When does the tail 1/r⁵ outside a hard core first bind in the s wave? Pointwise and averaged bounds

Take H = −∇² − g v(r) (ħ = 1, mass ½) in the continuum in three dimensions, with v(r) = 1/r⁵ outside a hard core at r = 1, where the wavefunction vanishes. Bound states with ℓ = 0 appear at g = g₁, g₂, …. Write the radial function at zero energy as f/r, and bound g₁ by iterating from f₀ = 1 − 1/r. Compare the start 1 − 1/r⁴, and the case of ℓ = 1.

Bounds are rounded outwards (lower ones down, upper ones up), and Temple's parameter ρ is rounded down. Errors and gaps come from the printed numbers.

Let h = Gf be the bounded solution of −h″ = v f with h(1) = 0. G has a positive kernel and eigenvalues 1/gⱼ, so g₁ lies between the extremes of f/Gf for any positive f (Collatz–Wielandt). Put fₙ₊₁ = Gfₙ.

v f₀ = 1/r⁵ − 1/r⁶
f₁ = 1/30 − 1/(12r³) + 1/(20r⁴)
f₀/f₁ has an interior minimum just above 17.8 at r ≈ 1.3, and has its maximum 1/(1/30) = 30 at r = ∞.
v f₁ = 1/(30r⁵) − 1/(12r⁸) + 1/(20r⁹)
f₂ = 17/10080 − 1/(360r³) + 1/(504r⁶) − 1/(1120r⁷)
f₁/f₂ has an interior minimum just above 18.64 at r ≈ 1.1, and has its maximum (1/30)/(17/10080) = 336/17 ≈ 19.765 at r = ∞.
v f₂ = 17/(10080r⁵) − 1/(360r⁸) + 1/(504r¹¹) − 1/(1120r¹²)
f₃ = 1763/19958400 − 17/(120960r³) + 1/(15120r⁶) − 1/(45360r⁹) + 1/(123200r¹⁰)
f₂/f₃ has its minimum, from the slopes, (3/1120)/(1/7040) = 132/7 ≈ 18.857 at r = 1, and has its maximum (17/10080)/(1763/19958400) = 33660/1763 ≈ 19.092 at r = ∞. Then f₄ is found in the same way, but not written out.

G is symmetric, so aᵢ₊ⱼ = ∫₁^∞ v fᵢ fⱼ dr depends only on i + j, and each aₖ/aₖ₊₁ is a Rayleigh quotient above g₁.
a₀ = 1/4 − 2/5 + 1/6 = 1/60 ≈ 0.01666667
a₁ = 1/120 − 1/150 − 1/84 + 1/60 − 1/180 = 11/12600 ≈ 0.0008730159, a₀/a₁ = 210/11 ≈ 19.09091
a₂ = 17/40320 − 17/50400 − 1/2520 + 1/2880 + 1/5040 − 29/110880 + 1/13440 = 17/369600 ≈ 0.00004599567, a₁/a₂ = 968/51 ≈ 18.98039
a₃ = 6527/2690688000 ≈ 2.425774×10⁻⁶, a₂/a₃ = 123760/6527 ≈ 18.96124
a₄ ≈ 1.2795947×10⁻⁷, a₃/a₄ = 1331508/70237 ≈ 18.95736

Temple's inequality needs a number ρ ≤ g₂. Here Tr G = ∫₁^∞ r v (1 − 1/r) dr = 1/12 ≈ 0.083333, so g₁ ≤ a₁/a₂ ≤ 18.99 gives g₂ ≥ 1/(1/12 − 1/18.99) ≥ 32.6. With ρ = 32.6, g₁ ≥ (ρaₖ₊₁ − aₖ)/(ρaₖ₊₂ − aₖ₊₁) if the numerator is positive, and k = 0 gives about 0.0117937/0.000626443. The row for fₙ gives the extremes of fₙ₋₁/fₙ, and then Temple's lower and Rayleigh's upper bound from the unrounded moments up to a₂ₙ, each pair with its relative gap.

iterate | least ratio | greatest | gap/g₁ | Temple | Rayleigh | gap/g₁
f₁ | 17.8 | 30.0 | 64% | 18.82 | 18.981 | 0.85%
f₂ | 18.64 | 19.77 | 6.0% | 18.9519 | 18.9574 | 0.029%
f₃ | 18.857 | 19.10 | 1.3% | 18.95605 | 18.956323 | 0.0014%
f₄ | 18.930 | 18.985 | 0.29% | 18.956254 | 18.9562687 | 0.000078%

A validated node count gives 18.95626559 < g₁ < 18.95626560, and g₂ ≈ 81.89. Measured from the middle of that interval, the last step divided the least ratio's error by 3.8 and Rayleigh's by 18. Knowing g₂ ≥ 81.8 would raise Temple's bound at f₂ to 18.956188, and cut its error from 0.023% to 0.00041%.

Starting instead from f₀ = 1 − 1/r⁴:
v f₀ = 1/r⁵ − 1/r⁹
f₁ = 11/168 − 1/(12r³) + 1/(56r⁷)
f₀/f₁ has its minimum 1/(11/168) = 168/11 ≈ 15.273 at r = ∞, and has its maximum, from the slopes, 4/(1/8) = 32 at r = 1. Indeed f₀ − (168/11)f₁ = z³(1 − z)(14 + 3z + 3z² + 3z³)/11 ≥ 0, with z = 1/r.
v f₁ = 11/(168r⁵) − 1/(12r⁸) + 1/(56r¹²)
f₂ = 403/110880 − 11/(2016r³) + 1/(504r⁶) − 1/(6160r¹⁰)
f₁/f₂ has its minimum (11/168)/(403/110880) = 7260/403 ≈ 18.015 at r = ∞, and has its maximum, from the slopes, (1/8)/(15/2464) = 308/15 ≈ 20.533 at r = 1. Indeed f₁ − (7260/403)f₂ = z³(1 − z)(1013 + 1013z + 1013z² − 1407z³ − 198z⁴ − 198z⁵ − 198z⁶)/67704 ≥ 0, with z = 1/r.
a₀ = 1/4 − 1/4 + 1/12 = 1/12 ≈ 0.08333333
a₁ = 11/672 − 1/84 − 11/1344 + 17/1848 − 1/840 = 317/73920 ≈ 0.004288420, a₀/a₁ = 6160/317 ≈ 19.43218
a₂ = 403/443520 − 11/14112 − 403/887040 + 1/5040 + 1/2016 − 17/110880 + 1/110880 = 127/564480 ≈ 0.0002249858, a₁/a₂ = 26628/1397 ≈ 19.06084
So a₁/a₂ gives g₁ ≤ 19.07, an error of 0.60% instead of 0.13%, and f₁/f₂ lies between 18.01 and 20.6, a gap of 14% instead of 6.0%.

For ℓ = 1, the radial function is f/r², −h″ + 2h′/r = v f with h(1) = 0, and aᵢ₊ⱼ = ∫₁^∞ v fᵢ fⱼ dr/r². From f₀ = 1 − 1/r:
v f₀ = 1/r⁵ − 1/r⁶
f₁ = 5/252 − 1/(18r³) + 1/(28r⁴)
f₀/f₁ has an interior minimum just above 31.9 at r ≈ 1.5, and has its maximum 1/(5/252) = 252/5 = 50.4 at r = ∞.
v f₁ = 5/(252r⁵) − 1/(18r⁸) + 1/(28r⁹)
f₂ = 139/238140 − 5/(4536r³) + 1/(972r⁶) − 1/(1960r⁷)
f₁/f₂ has an interior minimum just above 32.85 at r ≈ 1.6, and has its maximum (5/252)/(139/238140) = 4725/139 ≈ 33.993 at r = ∞.
a₀ = 1/6 − 2/7 + 1/8 = 1/168 ≈ 0.005952381
a₁ = 5/1512 − 5/1764 − 1/162 + 23/2520 − 1/308 = 157/873180 ≈ 0.0001798026, a₀/a₁ = 10395/314 ≈ 33.10510
a₂ = 139/1428840 − 139/1666980 − 5/40824 + 1/9072 + 1/11664 − 733/6191640 + 1/27440 = 283/52009776 ≈ 5.441285×10⁻⁶, a₁/a₂ = 514332/15565 ≈ 33.04414
a₃ = 16049/97438723200 ≈ 1.647086×10⁻⁷, a₂/a₃ = 25979400/786401 ≈ 33.03582
a₄ ≈ 4.985938×10⁻⁹, a₃/a₄ ≈ 33.03464
Tr G² = 1/972 ≈ 0.0010288 and g₁ ≤ a₁/a₂ ≤ 33.05 allow ρ = 93.9. Temple's quotient at f₂ is about 0.000010024857/(3.0347091×10⁻⁷), so the moments give 33.03399 ≤ g₁ ≤ 33.03464, while f₁/f₂ lies between 32.85 and 34.00. These gaps are 0.0020% and 3.5% of the node count's g₁ ≈ 33.034.